Cutting a C₁₉H₁₃ anion with three hexagons and one heptagon into fragments: lower bounds in the Hubbard model

The neutral parent is C₁₉H₁₃, with the SMILES [CH]1C=CC=Cc2cc3cc4ccccc4cc3cc21. Its 19 carbons, numbered in that order, have one π orbital each, and the 22 bonds are 1–2–…–19, 1–19, 6–19, 8–17 and 10–15. The Hamiltonian is H = −t Σ hᵢⱼ + U Σ nᵢ↑nᵢ↓, where hᵢⱼ = Σσ (c†ᵢσ cⱼσ + h.c.) hops along a bond. Here t = 1 and U = 4, so energies are in units of t.

We bound E₀, the lowest energy of this finite lattice model with 20 π electrons, using interacting pieces of at most seven atoms.

Bounds are rounded outwards (lower ones down, upper ones up). Gaps and percentages come from the printed numbers.

From above, the best determinant found, which breaks spin symmetry with |n↑ − n↓| up to 0.77, gives −6.972 and a matrix-product state of bond dimension 200 gives E₀ ≤ −9.460, with a hopping energy of −21.2. For a lower bound, put xᵢ = nᵢ − 1 and qᵢ = xᵢ²/2. Since Σxᵢ = 1, the on-site terms equal 4Σqᵢ + 2, and any multiple μ(Σxᵢ − 1) can be subtracted. If H is cut into pieces, E₀ is at least the sum of their lowest eigenvalues, each taken over all electron numbers N and spins S (Anderson's bound).

Start with the bonds. Each term is shared equally among those of the 22 pieces that contain it. Here μ = 2.4, which leaves a constant of 4.4. Like pieces share a row.

piece | how many | N, S | energy ≥
−h₁₂ + 2(q₁ + q₂) − 1.2(x₁ + x₂) | 7 | 2, 0 | −1.237
−h₁,₁₉ + 2q₁ + (4/3)q₁₉ − 1.2x₁ − 0.8x₁₉ | 12 | 2, 0 | −1.350
−h₆,₁₉ + (4/3)(q₆ + q₁₉) − 0.8(x₆ + x₁₉) | 3 | 2, 0 | −1.442

So E₀ ≥ 4.4 − 7×1.237 − 12×1.350 − 3×1.442 = −24.785. The pieces' ground states disagree: ⟨q₁⟩ is 0.138 in {1, 2} but 0.158 in {1, 19} (the symmetry-averaged trial state has 0.118). Moving a little of a term to the piece where it contributes the higher energy raises the sum.

The next table tunes the shares, then adds a free-electron piece that spans the whole graph (its minimum is −Σ|one-electron levels|), and then lets overlapping pieces trade terms Sᵢ·Sⱼ, xᵢxⱼ and longer hops that cancel in the sum. Each entry has its own tuned μ.

pieces | how many | atoms in each | equal | tuned | free piece | trades | gap/hopping energy | seconds
bonds | 22 | 2 | −24.72 | −24.53 | −18.10 | −18.10 | 41% | 3.6
stars (an atom and its neighbours) | 19 | 3–4 | −14.32 | −12.72 | −12.72 | −12.55 | 15% | 4.3
connected triples | 31 | 3 | −16.00 | −14.93 | −14.47 | −14.10 | 22% | 5.9
hexagons and heptagons | 4 | 6–7 | −12.04 | −11.94 | −11.92 | −11.81 | 11% | 64
connected sets of four | 49 | 4 | −15.58 | −12.30 | −12.30 | −11.80 | 11% | 23
bonds with all their neighbours | 22 | 4–6 | −13.86 | −11.81 | −11.81 | −11.27 | 8.5% | 43

For the bonds with all their neighbours, the three steps remove 47%, 0% and 12% of the equal shares' gap. The bonds with all their neighbours end above the hexagons and heptagons, although the latter have up to seven atoms.

Here is a whole certificate on the hexagons and heptagons, with the shares from the column “tuned” rounded. Here μ = 1.1, which leaves a constant of 3.1. A piece's slack is its mean in the trial state less its bound.

piece | copies | N, S | energy ≥ | slack
−(h₁₂ + h₁,₁₉ + h₂₃ + h₃₄ + h₄₅ + h₅₆) − 0.6h₆,₁₉ + 4(q₁ + q₂ + q₃ + q₄ + q₅) + 2.1(q₆ + q₁₉) − 1.1(x₁ + x₂ + x₃ + x₄ + x₅) − 0.4(x₆ + x₁₉) | 1 | 7, 1/2 | −4.068 | 0.486
−(h₆₇ + h₇₈ + h₁₇,₁₈ + h₁₈,₁₉) − 0.4h₆,₁₉ − 0.6h₈,₁₇ + 1.9(q₆ + q₁₉) + 4(q₇ + q₁₈) + 2.2(q₈ + q₁₇) − 0.7(x₆ + x₁₉) − 1.1(x₇ + x₁₈) − 0.5(x₈ + x₁₇) | 1 | 6, 0 | −3.652 | 0.787
−(h₈₉ + h₉,₁₀ + h₁₅,₁₆ + h₁₆,₁₇) − 0.4(h₈,₁₇ + h₁₀,₁₅) + 1.8(q₈ + q₁₇) + 4(q₉ + q₁₆) + 2(q₁₀ + q₁₅) − 0.6(x₈ + x₁₇) − 1.1(x₉ + x₁₆) − 0.4(x₁₀ + x₁₅) | 1 | 6, 0 | −3.551 | 0.790
−(h₁₀,₁₁ + h₁₁,₁₂ + h₁₂,₁₃ + h₁₃,₁₄ + h₁₄,₁₅) − 0.6h₁₀,₁₅ + 2(q₁₀ + q₁₅) + 4(q₁₁ + q₁₂ + q₁₃ + q₁₄) − 0.7(x₁₀ + x₁₅) − 1.1(x₁₁ + x₁₂ + x₁₃ + x₁₄) | 1 | 6, 0 | −3.791 | 0.439

So E₀ ≥ 3.1 − 4.068 − 3.652 − 3.551 − 3.791 = −11.962. The slacks add up to 2.502, which is this certificate's gap, and 32% of that lies in the piece on {8, 9, 10, 15, 16, 17}. The best entry in the table of all the cuts gives −11.27 ≤ E₀ ≤ −9.460.